Barta bounds for the odd (1,0) level of charges 1 and 1 in a plane at R = 6

An electron in ℝ² has H = −½Δ − 1/r_A − 1/r_B in atomic units, with A and B fixed 6 apart. With ξ = (r_A+r_B)/6 and η = (r_B−r_A)/6, the odd (1,0) state is y f(ξ)g(η), y being the coordinate across the axis, where f has one node and g has no node. We enclose its energy E without any integral.

Bounds are rounded outwards (lower ones down, upper ones up). Gaps come from the printed bounds.

For E = −(1/18)p², 2r_Ar_B(H−E) acts on fg as the sum of
X = −(ξ²−1)∂² − 3ξ∂ + p²(ξ²−1) − 12ξ and Y = −(1−η²)∂² + 3η∂ + p²(1−η²).
X's second eigenvalue α and Y's lowest β grow with p and cancel at this level, so α + β ≥ 0 at some p proves E ≥ −(1/18)p². Barta's inequality, applied between the nodes, keeps them within the ranges of Xf/f and Yg/g for trial functions with the right numbers of nodes. These ratios have poles unless Xf and Yg vanish at the nodes.

From below, take p = 1.875, t = (ξ−1)/(ξ+1) in [0,1), and f = (ξ+1)^(1.7) e^(−1.875ξ)h(t). Then Xf/f has the term (3.75×3.2 − 12)ξ = 0, and the rest is −8.925 − 3.74t − [t(1−t)²h″ + (1.5 − 6.1t − 2.9t²)h′]/h. Put h = (t−0.225)exp(∫v dt) with v ≈ 0.0715, which makes Xf vanish at 0.225. That makes the rest
−2.3655 − 0.1556t + 0.0745t² − 0.0051t³,
which runs from −2.3655 at t = 0 to −2.4517 at 1. So α ≥ −2.452.
Put g = exp(∫v dη) with v = 0.94η. Then Yg/g = 3.5156 − 3.5156η² − (1−η²)(0.94 + 0.8836η²) + 3η(0.94η)
= 2.5756 − 0.6392η² + 0.8836η⁴,
whose turning and end values are 2.5756 at η = 0, 2.4600 at ±0.60 and 2.8200 at ±1. So β ≥ 2.460, α + β ≥ 0.008, and E ≥ −(1/18)(1.875)² ≥ −0.1954. Here and below, coefficients are shown rounded, but each step and value uses the exact ones.

From above, take p = 1.85, and f = (ξ+1)^(1.74) e^(−1.85ξ)h(t). Then Xf/f has the term (3.7×3.24 − 12)ξ ≤ −0.012, and the rest is −9.048 − 3.8976t − [t(1−t)²h″ + (1.5 − 5.92t − 2.98t²)h′]/h. Put h = (t−0.231)exp(∫v dt) with v ≈ 0.0971, which makes Xf vanish at 0.231. That makes the rest
−2.7002 − 0.0084t + 0.1141t² − 0.0094t³,
whose turning and end values are −2.7002 at t = 0, −2.7003 at 0.04 and −2.6040 at 1. Adding the ξ term's −0.012, α ≤ −2.615.
Put g = exp(∫v dη) with v = 0.86η. Then Yg/g = 3.4225 − 3.4225η² − (1−η²)(0.86 + 0.7396η²) + 3η(0.86η)
= 2.5625 − 0.7221η² + 0.7396η⁴,
whose turning and end values are 2.5625 at η = 0, 2.3862 at ±0.70 and 2.5800 at ±1. So β ≤ 2.580, α + β ≤ −0.035, and E ≤ −(1/18)(1.85)² ≤ −0.1901.

At p = 1.875, α's floor −2.452 becomes −4.66 with the node 0.225 at 0.215 and −3.06 with the node 0.225 at 0.235. At p = 1.875, β's floor 2.460 becomes 0.00 without the coefficient 0.94. Without (ξ+1)^(1.7), Xf/f would fall like −6.375ξ and give no bound.

Tuning p, the nodes and the polynomials in the two exponents, of the listed degrees in t and η, gives these bounds on E. It starts from a fit to the finite-difference results below. The slack is how far the floors lie under α and β at the true p.
degrees | lower | upper | gap/(−E) | slack under α, β | time
1, 0 | −0.240 | −0.181 | 30% | 0.003, 3 | 60 ms
1, 2 | −0.1946 | −0.1919 | 1.4% | 0.003, 0.07 | 70 ms
2, 4 | −0.19363 | −0.19344 | 0.098% | 0.0002, 0.008 | 70 ms
2, 6 | −0.193523 | −0.193505 | 0.0093% | 0.0002, 0.0004 | 80 ms
3, 8 | −0.1935147 | −0.1935136 | 0.00057% | <10⁻⁶, 4×10⁻⁵ | 90 ms
4, 12 | −0.193514149 | −0.193514142 | 3.6×10⁻⁶% | <10⁻⁶, <10⁻⁶ | 0.1 s

Finite differences, uncertified, give E ≈ −0.193514 and α = −β ≈ −2.507, with f vanishing at t ≈ 0.227. At degree 2, the best Yg/g touches its floor at ±0.60 (weight 1.00), the weights being the Lagrange multipliers of the search for the highest floor. As a distribution these have ⟨η²⟩ = 0.36, against the true 0.31.